A moment bootstrap for the symmetric periodic Anderson model on the honeycomb lattice at n = 2

Spin-½ electrons move on an infinite two-dimensional lattice with sites A and B in each cell. Each site i also has a second orbital, labelled i′. Each cell's bonds, with the far end's cell offset in brackets, are A–B, B–A(1,0), B–A(0,1). Each site has three bonds.

  H = −Σ_bonds t T_ij + Σ_sites [(U₂/2) q_i′² − v T_ii′],

with T_ij = Σ_σ (c†_iσ c_jσ + h.c.) and q_i = n_i − 1. Here t = 1, U₂ = 8 and v = 2. There are n = 2 electrons per site, or 4 per cell, and e is the ground-state energy per site. Which families of operators raise the lower bound on e most?

Bounds on e are rounded outwards (lower ones down, upper ones up). Gaps and percentages come from the rounded bounds.

For any operators O_a, the matrix ⟨O_a† O_b⟩ is positive semidefinite. The expectation values (moments) of a ground state averaged over the symmetries of H, particle–hole included, obey this. So the least energy of all symmetric moments that do, and that have the given density, is a lower bound, which a sum of squares certifies. Sites are named by position, so B10 is site B of cell (1,0). The equations of motion
  [c↑(A11), H] = −[c↑(B01) + c↑(B10) + c↑(B11)] − 2 c↑(A11′),
  [c↑(A00′), H] = −2 c↑(A00) + 8(n↓(A00′) − ½) c↑(A00′)
suggest which O to try.

Positive density matrices on single bonds, kept throughout, give e ≥ −3.80758. At that optimum the amplitudes g = ⟨c†_i↑ c_j↑⟩ around the unprimed orbital of a site, with j = i′ included, have Σg² = 3 × 0.3969² + 0.2527² ≈ 0.536, above Pauli's limit ⟨n↑⟩(1 − ⟨n↑⟩) = 0.500 × 0.500 ≈ 0.250. Operators are taken from windows: those of radius 0 and 1, counted in bonds, around the sites A00 B00 A01 hold 3 and 8 sites. Taking as O every c_i and c†_i in the largest window gives −3.28479. That optimum has Σg² = 3 × 0.1857² + 0.3620² ≈ 0.234. The orbital is empty, spin up, spin down or doubly occupied with probabilities 0.134, 0.366, 0.366 and 0.134, for which Cauchy–Schwarz allows 0.366(√0.134 + √0.134)² ≈ 0.196, so no state has these moments. Adding all on-site c†cc gives −2.92344.

Upper bounds come from trial states. Uncorrelated sites, filled at random so as to minimize just the on-site terms, have energy about −2.47214. A Hartree–Fock state (local spins up to 0.36 per orbital, hardly any net spin) gives e ≤ −2.57422. Separate strips holding 13/15 of the bonds, in matrix-product states of bond dimension 120, give e ≤ −2.83507. A gap is the distance from a lower bound to −2.83507, relative to the energy −2.47214 + 2.83507 = 0.36293 gained over the uncorrelated sites.

Each round now tries every remaining family and keeps the best. One-site operators fill the window of radius 1, and the others that of radius 0, which has 2 bonds. Here a pair i, j is a bond; a triple i, j, k is any three connected sites; l is two bonds from i; b_iσ = (2n_i,−σ − 1)c_iσ; S is the spin. Adjoints and all spin components are included, and an index may be primed. A ground state also has ⟨[H, O]⟩ = 0, which is tried for number-conserving O of low degree whose equation needs no new moments. Trials above a size limit were skipped. Each entry is the rise of the rounded lower bound, in percent of the distance 0.08837 from −2.92344 to the upper bound, and 0 stands for anything under 0.05.
family | new moments at first | round 1 | round 2 | round 3 | round 4 | round 5
{n_i, n_i², S_i S_i′, c†_i c_i′, S_i, c†_i c_j} | 209 | 0.1 | 0.4 | 0 | 0.1 | 0.2
{c_i c_i, c_i c_j} | 62 | 0.1 | 0.2 | 0 | 0 | 0
q_i c_j | 137 | 0.6 | 0.9 | 0.4 | 0.4 | 1.2
S_i c_j | 167 | 1.9 | kept | kept | kept | kept
c†_i c_j c_j | 139 | 0.6 | 1.0 | 0.5 | 0.6 | kept
S_i S_j | 16 | 0 | 0 | 0 | 0 | 0
{c†_i b_j, b†_i b_j} | 100 | 0 | 0 | 0 | 0 | 0
S_i b_j | 167 | 1.6 | 3.7 | kept | kept | kept
c†_i c_j c_k | 843 | 0 | 0.9 | not tried | not tried | not tried
q_i q_j c_k | 556 | 0 | 0 | 0 | 0 | not tried
q_i c_l | 138 | 0 | 0 | 0 | 0 | 0
S_i S_l | 11 | 0 | 0 | 0 | 0 | 0
⟨[H, O]⟩ = 0 | 0 | 0.3 | 1.9 | 1.2 | kept | kept
Once S_i c_j is in, the gain from S_i b_j grows from 1.6% to 3.7%. Once S_i c_j is in, the gain from ⟨[H, O]⟩ = 0 grows from 0.3% to 1.9%.

In the ladder each row adds to those above it. The last columns are some uncertified means at one optimum. Sums and limits use their unrounded values.
added | moments | largest matrix | seconds for this solve alone | lower bound | gap | q_i′² | T_ii′ | T_ij | Σg² | its Cauchy–Schwarz limit
bonds only | 282 | 36 | <0.1 | −3.80758 | 268% | 0.149 | 1.011 | 1.588 | 0.536 | 0.248
c_i | 290 | 36 | 0.1 | −3.28479 | 124% | 0.181 | 1.448 | 0.743 | 0.234 | 0.196
on-site c†cc | 450 | 80 | 0.3 | −2.92344 | 24% | 0.231 | 1.483 | 0.587 | 0.202 | 0.233
S_i c_j | 617 | 96 | 0.4 | −2.92175 | 24% | 0.230 | 1.481 | 0.587 | 0.202 | 0.233
S_i b_j | 799 | 112 | 0.6 | −2.91846 | 23% | 0.231 | 1.483 | 0.584 | 0.201 | 0.233
⟨[H, O]⟩ = 0 | 799 | 112 | 0.7 | −2.91736 | 23% | 0.233 | 1.488 | 0.582 | 0.202 | 0.233
c†_i c_j c_j | 970 | 128 | 0.9 | −2.91681 | 23% | 0.233 | 1.489 | 0.581 | 0.202 | 0.233
q_i c_j | 1145 | 144 | 1 | −2.91579 | 22% | 0.234 | 1.491 | 0.579 | 0.202 | 0.233
A spin with three neighbours has Σ_j S_i·S_j ≥ −1.25. In the row 'bonds only', the unprimed orbital of a site holds a spin with probability 0.540, which allows −0.675, yet the sum is −0.760. The later rows respect this to 0.01 on that orbital.

From the bound −2.91579 after round 5, leaving out on-site c†cc costs 0.18580; c_i costs 0.16207; S_i c_j costs 0.00408; S_i b_j costs 0.00180; ⟨[H, O]⟩ = 0 costs 0.00169; c†_i c_j c_j costs 0.00121; q_i c_j costs 0.00102.

The gap 0.08072 of the best bound splits among the terms of H by the difference of their uncertified means:
term | coefficient per site | mean in the bound | in the best trial state | part of the gap
q_i′² | 4 | 0.2337 | 0.2484 | 0.059
T_ii′ | −2 | 1.4912 | 1.5728 | −0.163
T_ij | −1.5 | 0.5788 | 0.4555 | 0.185

Result: −2.91579 ≤ e ≤ −2.83507, a gap of 22%. The best mean-field energy found, −2.57422, is too high by 0.26085 to 0.34157.